Bose–Hubbard model on the diamond lattice at fixed chemical potential: moment bootstrap

Each site of the infinite diamond lattice holds any number of bosons, n = b†b. A site has 4 neighbours.
H = −Σ_⟨ij⟩ (b_i†b_j + h.c.) + (5/2) Σ n_i(n_i − 1) − Σ n_i.
Bound e, the lowest energy per site over all particle numbers.

Bounds and proved ranges are rounded outwards (lower ends down, upper ends up). Gaps come from the rounded bounds.

For a first lower bound, dropping (b_i − b_j)†(b_i − b_j) ≥ 0 from every bond leaves (5/2)n(n − 1) − 5n on each site. For n = 0, 1, 2, … this convex function starts 0, −5, −5, 0, so e ≥ −5.

Trial states give the upper bounds −3.384 from a mean-field product with ⟨n⟩ = 1.26 and |⟨b⟩| = 1.06; −3.413 from a product of clusters of 4 sites.

The bootstrap works with the moments of a large periodic lattice's ground state, which stays a ground state when averaged over the space group, complex conjugation and the global phase. Let 1 be a neighbour of site 0, and average over the choices. Then
e = −⟨n⟩ + (5/2)⟨b†²b²⟩ − 4⟨b₀†b₁⟩.
Minimizing this under constraints that the ground state obeys gives a lower bound. For any operators O, the matrix ⟨O†O′⟩ is positive (positivity), and ⟨[H, O]⟩ = 0 (stationarity). As no O can lower the energy, the matrix G(O, O′) = ½⟨O†[H, O′] + O′†[H, O]⟩ is positive too (stability). For example,
G(b, b) = ⟨n⟩ − 5⟨b†²b²⟩ + 4⟨b₀†b₁⟩
G(b†, b†) = −1 + 9⟨n⟩ + 5⟨b†²b²⟩ − 4⟨b₀†b₁⟩
G(n, n) = 4⟨b₀†b₁⟩
G(b², b²) = −3⟨b†²b²⟩ − 10⟨b†³b³⟩ + 8⟨b₀†²b₀b₁⟩
G(b†b², b†b²) = −4⟨b†²b²⟩ − 14⟨b†³b³⟩ − 5⟨b†⁴b⁴⟩ + 8⟨b₀†²b₀b₁⟩ + 4⟨b₀†³b₀²b₁⟩
G(b†², b†²) = 6 + 72⟨n⟩ + 63⟨b†²b²⟩ + 10⟨b†³b³⟩ − 16⟨b₀†b₁⟩ − 8⟨b₀†²b₀b₁⟩
G(b, b†b²) = −4⟨b†²b²⟩ − 5⟨b†³b³⟩ + 4⟨b₀†²b₀b₁⟩

The first rung is positivity for the operators 1, b₀², b₀³, and b, b† and n on site 0 and its 4 neighbours. Later rungs add stationarity and stability, which grow with the moments in use, and these groups of operators with their adjoints (not counting any that the first rung has):
hops (8 operators): b_i†b_j, n_j on bonds at site 0
far (24 operators): b within two steps
two-step (36 operators): b_i†b_k for two-step paths that contain site 0
cubics (42 operators): b_i, n_i b_i, n_i b_j, b_i†b_j² on the hops' bonds
pairs (17 operators): b_i², b_i b_j there
quartics (25 operators): b_i†²b_i², b_i†²b_i b_j, n_i n_j there
integers: ⟨O†(n₀ − m)(n₀ − m − 1)O′⟩ is positive, for m = 0…3 and O of degree 2 or less
Each dual certificate is checked in interval arithmetic. Its residual is controlled by a priori bounds ⟨b†ᵏbᵏ⟩ ≤ 2.0, 2.0, 2.3, 3.1, … for k = 1, 2, …, which follow from G(bᵏ, bᵏ) ≥ 0.

Each row keeps the earlier constraints. Where there was a choice, the first column shows the gap that each candidate would leave, and the best was taken. Gaps to −3.413 are relative to the size of the best trial state's hopping energy, which is 4.50.
gap if added | added | moments | largest matrix | e ≥ | gap | seconds (other candidates excluded)
– | first rung | 7 | 6 | −5.626 | 49% | 0.02
– | stationarity and stability | 11 | 6 | −5.626 | 49% | 0.02
hops 11%, far 49%, two-step 24%, cubics 15%, pairs 49%, quartics 39%, integers 35% | hops | 32 | 14 | −3.922 | 11% | 0.03
far 11%, two-step 8.3%, cubics 7.6%, pairs 9.1%, quartics 7.1%, integers 11% | quartics | 73 | 39 | −3.731 | 7.1% | 0.06
far 7.0%, two-step 4.8%, cubics 6.4%, pairs 7.1%, integers 6.8% | two-step | 129 | 75 | −3.628 | 4.8% | 0.2
far 4.3%, cubics 4.4%, pairs 4.7%, integers 4.8% | far | 138 | 75 | −3.607 | 4.3% | 0.2
cubics 3.4%, pairs 4.2%, integers 4.3% | cubics | 245 | 75 | −3.567 | 3.4% | 0.4
pairs 3.4%, integers 3.4% | integers | 251 | 75 | −3.566 | 3.4% | 0.5
– | pairs | 251 | 75 | −3.566 | 3.4% | 0.6
The last rung has 28 stationarity equations. Its gap is 6.4% without stability, 6.1%* without quartics, 4.5% without two-step, 4.3% without far, 4.2% without cubics, 4.1% without hops, 3.5% without stationarity and still 3.4% without integers or without pairs. An asterisk means that the solver stalled short of the optimum, and the entry is the best that was certified with those constraints or some of them.

Some optimal moments of the first and last rungs follow. They are uncertified, and quantities at an optimum use their unrounded values. Extremizing a moment on the last rung, with the energy held below the best trial state's, proves a range for it. A dash marks a first-rung moment that isn't in e.
moment | first rung | last rung | proved range
⟨n⟩ | 1.50 | 1.29 | 1.17 to 1.37
⟨b†²b²⟩ | 0.75 | 0.93 | 0.72 to 1.08
⟨b₀†b₁⟩ | 1.50 | 1.15 | 1.01 to 1.22
⟨n₀n₁⟩ | – | 1.57 | 1.30 to 1.77
⟨b†³b³⟩ | – | 0.35 | 0.21 to 0.44
At the last optimum, G(b, b†b²)² ≤ G(b, b) G(b†b², b†b²) reads 1.02² ≤ 1.23 × 2.24. The density is strictly between 1 and 2, which excludes a Mott insulator of integer filling. In all, −3.566 ≤ e ≤ −3.413. Fitted to the last rung's moments, the operator A ≈ b₀ + 0.59n₀b₀ − 0.38 Σ_j b_j + 0.03n₀ Σ_j b_j − 0.048 Σ_j n_j b_j has ⟨A†A⟩ = 0.0019 before rounding, against 1.3 for its first term alone, so its square is a nearly tight constraint.

With stationarity, stability, hops, quartics and two-step added, at other chemical potentials:
coefficient of Σ n | e ≥ | trial state's e | ⟨n⟩
3/2 | −1.09 | −0.93 | 0.47 to 0.87
1/4 | −2.19 | −1.99 | 0.72 to 1.15
−9/4 | −5.41 | −5.16 | 1.26 to 1.69
−7/2 | −7.52 | −7.24 | 1.53 to 1.96